The lowest energy per electron in the attractive Hubbard model on the fluorite net

Spin-½ electrons move on an infinite three-dimensional lattice with sites A, B and C in each cell. Each cell's bonds, with the far end's cell offset in brackets, are A–B, A–C, A–C(1,0,0), B–A(1,0,0), A–C(0,1,0), B–A(0,1,0), A–C(0,0,1), B–A(0,0,1). Coordination numbers are 8 for A, and 4 for B and C.

  H = −Σ_bonds t T_ij + Σ_sites U d_i,

with T_ij = Σ_σ (c†_iσ c_jσ + h.c.), n_i = n_i↑ + n_i↓ and d_i = n_i↑ n_i↓. Here t = 1 and U = −4. What is the least x = x_c for which H + xN ≥ 0 at every electron number N? Then −x_c is the infimum of the energy per electron.

Bounds are rounded outwards (lower ones down, upper ones up), and Lanczos's values of Δ up. Percentages come from the printed bounds.

A lower bound on x_c. A pair of energy Δ shows that x_c ≥ −Δ/2. At wave vector k the one-electron levels solve ε³ − (8 + 4 cos k₁ + 4 cos k₂ + 4 cos k₃ + 4 cos(k₁ − k₃) + 4 cos(k₁ − k₂) + 4 cos(k₂ − k₃))ε = 0. Apply 2 c†_A↑ c†_A↓ + c†_B↑ c†_B↓ + c†_C↑ c†_C↓, summed over the cells R with phase exp(ik·R) at k = (0, 0, 0), to the empty lattice. Lanczos's recursion from this state has the diagonal elements −4, 0, 0, 0, 0 and squared couplings 24, 32, 30, 37.2. Two vectors give Δ = −2 − √(4 + 24) ≤ −7.2915, and further ones −8.7338, −9.4683 and −10.0315.
A larger basis has every configuration, up to translation, that H reaches in a few steps from a pair within one site. With 75 of them, the lowest Δ is about −8.734 at k = (0, 0, 0), −8.378 at (0, 0, π/2), −7.842 at (0, 0, π), −7.864 at (0, π/2, −π/2), −8.237 at (0, π/2, π/2), −7.208 at (0, π, π) and −8.147 at (2π/3, 2π/3, 2π/3). At k = (0, 0, 0) the proved bounds are:
steps | configurations | x_c is at least
1 | 19 | 3.6457
2 | 75 | 4.3669
3 | 171 | 4.7570
4 | 377 | 5.0213
5 | 633 | 5.1840
One electron at k = (0, 0, 0) has energy at most −5.6568, so x_c ≥ 5.6568, which is better.

An upper bound. Spread the terms of one cell of H + xN over equivalent places in a cluster operator h. The whole is then a positive sum of symmetric copies of h, so if the empty state is lowest in each, it is an exact ground state. The table has the least x for which this was proved, with each type of term's total shared equally and with the shares optimized. The equivalent sites are B ~ C. Sites are named by position, so B100 is site B of cell (1,0,0).
row | sites | bonds | equal weights | optimized | excess over 5.6568 | seconds
(a) | A000 B000 | 1 | 6.745 | 6.745 | 19% | <0.1
(b) | A000 B000 C001 | 2 | 6.528 | 6.528 | 15% | <0.1
(c) | A000 B000 A001 | 2 | 6.385 | 6.385 | 13% | <0.1
(d) | A000 B000 A001 C001 | 4 | 6.283 | 6.283 | 11% | <0.1
(e) | A000 B000 A001 A010 | 3 | 6.207 | 6.207 | 9.7% | <0.1
(f) | A000 B000 A001 C001 A010 | 5 | 6.466 | 6.148 | 8.7% | 0.1
(g) | A000 B000 A001 A010 A100 | 4 | 6.100 | 6.100 | 7.8% | <0.1
(h) | A000 B000 A001 C001 A010 C010 | 7 | 6.351 | 6.103 | 7.9% | 0.2
(i) | A000 B000 A001 C001 A010 A100 | 6 | 6.573 | 6.061 | 7.1% | 0.2
(j) | A000 B000 A001 C001 A010 C010 C011 | 9 | 6.196 | 6.067 | 7.3% | 0.5
(k) | A001 B001 A002 A010 A011 C011 A101 | 7 | 6.460 | 6.010 | 6.2% | 0.8
(l) | A011 B011 A012 A021 A101 A110 A111 C111 | 8 | 6.393 | 5.972 | 5.6% | 2

Row (a), with sites numbered from 1 as listed, has bonds 12. At x = 6.75, take
  h = −8 T_12 − 4 d_1 − 8 d_2 + 6.75 n_1 + 13.5 n_2.
With 1, 2, … electrons the lowest levels are all positive: about 1.44, 0.01, 16.26, 28.50. So x_c ≤ 6.75. The table's 6.745 has a separate certificate, not shown, with less rounded coefficients.

Row (b) has bonds 12 13. At x = 6.53, take
  h = −8(T_12 + T_13)/2 − 4 d_1 − 8(d_2 + d_3)/2 + 6.53 n_1 + 13.06(n_2 + n_3)/2.
The levels are all positive: about 0.87, 0.006, 5.56, 9.07, 18.99, 27.18. So x_c ≤ 6.53. The table's 6.528 has a separate certificate.

Row (g) has bonds 12 23 24 25. At x = 6.1, take
  h = −8(T_12 + T_23 + T_24 + T_25)/4 − 4(d_1 + d_3 + d_4 + d_5)/4 − 8 d_2 + 6.1(n_1 + n_3 + n_4 + n_5)/4 + 12.2 n_2.
The levels are all positive: about 0.19, 0.0004, 1.25, 1.85, 3.14, 3.73, 5.07, 5.63, 17.84, 24.60. So x_c ≤ 6.1.

Row (i) has bonds 12 14 23 25 26 34. At x = 6.07, take
  h = −4.032(T_12 + T_23)/2 − 0.139(T_14 + T_34)/2 − 3.829(T_25 + T_26)/2 − 2.124(d_1 + d_3)/2 − 1.876(d_5 + d_6)/2 − 8.24 d_2 + 0.24 d_4 + 3.186(n_1 + n_3)/2 + 2.884(n_5 + n_6)/2 + 12.108 n_2 + 0.032 n_4.
The levels are all positive: about 0.009, 0.008, 0.06, 0.34, 1.52, 2.15, 3.38, 4.02, 5.37, 5.93, 17.95, 24.42. So x_c ≤ 6.07. The table's 6.061 has a separate certificate.

Row (l) is best, and equal weights reach only 6.1. Result: 5.6568 ≤ x_c ≤ 5.972. So no larger complex can lie more than 0.3152 per electron below the best of the trial states. The upper bound comes from row (l), by a separate certificate that is not shown.